Sums of squares for a spin-½ chain with XIX and ZZ terms

Each site n ∈ ℤ has a spin ½, with Pauli matrices Xₙ, Yₙ, Zₙ, and

H = Σₙ [−XₙXₙ₊₂ + ZₙZₙ₊₁].

Bound the ground-state energy per site, e, by writing H as a constant plus squares.

Bounds are rounded outwards (lower ones down, upper ones up). Gaps come from the printed numbers, unless stated otherwise.

Term by term, e ≥ −2. Anticommuting terms do better: (−X₁X₃ + Z₁Z₂)² = 2, so e ≥ −√2 ≥ −1.415.

A square A†A has a nonnegative mean, and a Pauli string's lies in [−1, 1]. Write ≃ for equality once summed over translates.
A = 9 + 4Z₂Z₃ + 4Z₃Z₄ + 3Y₁Y₃ + Z₁Z₃ − 6X₃X₅ has A†A = 159 + 8Z₁Z₂ + 72Z₂Z₃ + 72Z₃Z₄ − 6X₁X₃ + 54Y₁Y₃ + 18Z₁Z₃ + 32Z₂Z₄ − 108X₃X₅ + 8Z₁Z₄ ≃ 159 + 152Z₁Z₂ − 114X₁X₃ + 54Y₁Y₃ + 50Z₁Z₃ + 8Z₁Z₄.
B = 6 + Z₂Z₃ + 2Z₃Z₄ − 5X₁X₃ − 4Y₁Y₃ − 3Z₁Z₃ has B†B = 91 − 6Z₁Z₂ + 12Z₂Z₃ + 24Z₃Z₄ − 84X₁X₃ − 78Y₁Y₃ − 76Z₁Z₃ + 4Z₂Z₄ − 12Z₁Z₄ ≃ 91 + 30Z₁Z₂ − 84X₁X₃ − 78Y₁Y₃ − 72Z₁Z₃ − 12Z₁Z₄.
The summand of H is then ≃ 0.00579 A†A + 0.004 B†B − 1.28461 − 0.00008 Z₁Z₂ − 0.00394 X₁X₃ − 0.00066 Y₁Y₃ − 0.0015 Z₁Z₃ + 0.00168 Z₁Z₄, so e ≥ −1.29247, after subtracting the sizes of the leftover strings.

Matrix-product states of bond dimension χ give e ≤ −1.139 (χ = 2), −1.147 (χ = 4) and −1.150 (χ = 8 to 32). From its unrounded means, the best has ⟨A†A⟩ = 19 and ⟨B†B⟩ = 6.8. With their weights these contribute 0.110 + 0.027 = 0.137 to its excess of about 0.142 over −1.29247, and the leftover strings the rest. The best product state found has −1.000, which puts the correlation energy at about 0.150. Gaps to −1.150 below are fractions of that.

A semidefinite program finds the best squares built from all strings, of limited length, in a window of sites, with leftover terms of H bounded by their size:

most factors | most sites spanned | window | strings | e ≥ | gap | time
1 | 1 | 4 | 13 | −2 | 567% | 0.02 s
1 | 1 | 12 | 37 | −2 | 567% | 0.02 s
2 | 2 | 4 | 40 | −1.415 | 177% | 0.02 s
2 | 2 | 10 | 112 | −1.323 | 115% | 0.05 s
2 | 3 | 6 | 100 | −1.267 | 78% | 0.06 s
3 | 3 | 4 | 112 | −1.415 | 177% | 0.04 s
3 | 3 | 6 | 208 | −1.223 | 49% | 0.1 s
2 | 3 | 10 | 184 | −1.231 | 54% | 0.1 s
3 | 3 | 8 | 304 | −1.211 | 41% | 0.3 s
3 | 3 | 12 | 496 | −1.194 | 29% | 1 s
3 | 4 | 6 | 397 | −1.216 | 44% | 0.4 s
4 | 4 | 6 | 640 | −1.216 | 44% | 1 s
4 | 4 | 8 | 1024 | −1.208 | 39% | 7 s

So −1.194 ≤ e ≤ −1.150. The lower bound comes from the row (3, 3, 12), by a separate certificate that is not printed. The row (3, 3, 8) falls from −1.211 to −1.213 when the squares may not use Xₙ anywhere. Dropping the identity, Yₙ, XₙXₙ₊₂, ZₙZₙ₊₁, Zₙ, ZₙYₙ₊₁ or YₙZₙ₊₁ alone widens its unrounded gap by under 2%. Other strings, which it uses no more than these, were not tested.

uncertified mean | best row's optimum | trial state
XₙXₙ₊₂ | 0.610 | 0.706
ZₙZₙ₊₁ | −0.584 | −0.445
YₙYₙ₊₂ | −0.249 | −0.153
ZₙZₙ₊₂ | 0.577 | 0.370
ZₙZₙ₊₃ | −0.439 | −0.262